Building the Kantorovich potential of six electrons on 11 sites of a square lattice

A finite lattice model has six electrons, at most one per site. The sites are A (3,0), B (0,1), C (2,1), D (3,1), E (4,1), F (0,2), G (1,2), H (2,2), J (3,2), K (4,2), L (3,3):

        A
  B   C D E
  F G H J K
        L

The softened Coulomb pair energy 120/(r + 1) is rounded to w = 60, 50, 40, 37, 31, 30, 29, 26, 24, 23 at squared distances r² = 1, 2, 4, 5, 8, 9, 10, 13, 16, 17. The mean occupations are ρ = A 0.5, B 0.6, C 0.3, D 0.3, E 0.75, F 0.4, G 0.95, H 0.35, J 0.55, K 0.75, L 0.55. A plan is a mixture of configurations (lists of occupied sites) with these means, and V is the least mean repulsion of any plan. No quantum state with these occupations has less.

The pair energies are
   B  C  D  E  F  G  H  J  K  L
A 29 50 60 50 26 31 37 40 37 30
B    40 30 24 60 50 37 29 23 26
C       60 40 37 50 60 50 37 37
D          60 29 37 50 60 50 40
E             23 29 37 50 60 37
F                60 40 30 24 29
G                   60 40 30 37
H                      60 40 50
J                         60 60
K                            50

Given any potential u on the sites, call a configuration's repulsion minus its sum of u its net energy. If c is the lowest of the 462 net energies, averaging gives V ≥ c + Σ u_i ρ_i. Start from u = 0. The lowest configuration is ABEFKL, so V ≥ c = 29 + 50 + 26 + 37 + 30 + 24 + 60 + 23 + 26 + 23 + 60 + 37 + 24 + 29 + 50 = 528.

If every lowest configuration has at most k electrons in a set S, but ρ(S) > k, raising u on S by δ gains δ(ρ(S) − k), until a fuller configuration ties. Each step scans many sets for an S with a large gain. It lists the configurations that are lowest, then one that ties with them soonest and its present net energy. A site written twice counts double, and is raised by 2δ.
1. S = CDEGHJK has ρ = 3.95 but gets 2 from ABEFKL. ABEGKL has 3 there, at 543, so δ = 15. Now u = (0, 0, 15, 15, 15, 0, 15, 15, 15, 15, 0), c = 498, V ≥ 557.25.
2. S = DGHJ has ρ = 2.15 but gets at most 1 from ABEFKL, ABEGKL. ABEGHK has 2 there, at 574 − 15 − 15 − 15 − 15 = 514, so δ = 16. Now u = (0, 0, 15, 31, 15, 0, 31, 31, 31, 15, 0), c = 482, V ≥ 575.65.
3. S = CDFGHJ has ρ = 2.85 but gets at most 2 from ABEGHK, ABEGKL. ABFGJK has 3 there, at 569 − 31 − 31 − 15 = 492, so δ = 10. Now u = (0, 0, 25, 41, 15, 10, 41, 41, 41, 15, 0), c = 462, V ≥ 584.15.
4. S = CEHJKL has ρ = 3.25 but gets at most 3 from ABEGHK, ABFGJK, AEFGHK. CEFGJK has 4 there, at 620 − 25 − 15 − 10 − 41 − 41 − 15 = 473, so δ = 11. Now u = (0, 0, 36, 41, 26, 10, 41, 52, 52, 26, 11), c = 429, V ≥ 586.9.
5. S = ADJKL has ρ = 2.65 but gets 2 from ABEGHK, AEFGHK, CEFGJK. ABEGJL has 3 there, at 562 − 26 − 41 − 52 − 11 = 432, so δ = 3. Now u = (3, 0, 36, 44, 26, 10, 41, 52, 55, 29, 14), c = 423, V ≥ 588.85.
6. S = DJKL has ρ = 2.15 but gets at most 2 from ABEGHK, ABEGJL, ABFHJK, ABGHJK, AEFGHK, AEFGJL, CEFGJK. ABDGKL has 3 there, at 560 − 3 − 44 − 41 − 29 − 14 = 429, so δ = 6. Now u = (3, 0, 36, 50, 26, 10, 41, 52, 61, 35, 20), c = 411, V ≥ 589.75.
7. S = ACDEHJKL has ρ = 4.05 but gets 4 from ABDGKL, ABEGJL, ABFHJK, ABGHJK, ADFGKL, AEFGJL, BDEGJL, BDEGKL, BDFHKL, CEFGJK. ADFHKL has 5 there, at 592 − 3 − 50 − 10 − 52 − 35 − 20 = 422, so δ = 11. Now u = (14, 0, 47, 61, 37, 10, 41, 63, 72, 46, 31), c = 367, V ≥ 590.3.
8. S = ACDEGH has ρ = 3.15 but gets at most 3 from ABDGKL, ABEGJL, ABFHJK, ABGHJK, ADFGKL, ADFHKL, AEFGJL, BDEGJL, BDEGKL, BDFHKL, CEFGJK, CEFHKL. BDEGHK has 4 there, at 617 − 61 − 37 − 41 − 63 − 46 = 369, so δ = 2. Now u = (16, 0, 49, 63, 39, 10, 43, 65, 72, 46, 31), c = 361, V ≥ 590.6.
9. S = CGGHL has ρ = 3.1 but gets at most 3 from ABDGKL, ABEGJL, ABGHJK, ADFGKL, ADFHKL, AEFGJL, BDEGHK, BDEGJL, BDEGKL, CEFGJK, CEFHKL. BCEGKL has 4 there, at 570 − 49 − 39 − 43 − 46 − 31 = 362, so δ = 1. Now u = (16, 0, 50, 63, 39, 10, 45, 66, 72, 46, 32), c = 358, V ≥ 590.7.

The lowest configurations can now be mixed into ρ, and such a plan attains the bound:
probability | configuration | repulsion | sum of u
0.25 | ABEGJL | 562 | 204
0.15 | ABGHJK | 603 | 245
0.15 | BDEGHK | 617 | 259
0.15 | CEFGJK | 620 | 262
0.1 | ADFGKL | 570 | 212
0.1 | CEFGKL | 580 | 222
0.05 | BDEGKL | 583 | 225
0.05 | CEFHKL | 601 | 243
Hence V = 0.25·562 + 0.15·603 + 0.15·617 + 0.15·620 + 0.1·570 + 0.1·580 + 0.05·583 + 0.05·601 = 590.7, which is 70.19 below the mean field, Σ_{i<j} w_ij ρ_i ρ_j = 660.89. Relative to that 70.19, the gap was 89% initially, 21% after step 2, 2.6% after step 5, 0.57% after step 7 and 0.14% after step 8.

An error in the potential leaves the bound valid, at this price:
change | a lowest configuration | change in c | change in Σ u_i ρ_i | loss
u_G + 5 | ABDGKL | −5 | 4.75 | 0.25
u_G − 5 | CEFHKL | 0 | −4.75 | 4.75
u_K + 5 | ABDGKL | −5 | 3.75 | 1.25
u_K − 5 | ABEGJL | 0 | −3.75 | 3.75
u_J + 5 | ABEGJL | −5 | 2.75 | 2.25
u_J − 5 | ABDGKL | 0 | −2.75 | 2.75
u_A + 5 | ABDGKL | −5 | 2.5 | 2.5
u_A − 5 | BCEGKL | 0 | −2.5 | 2.5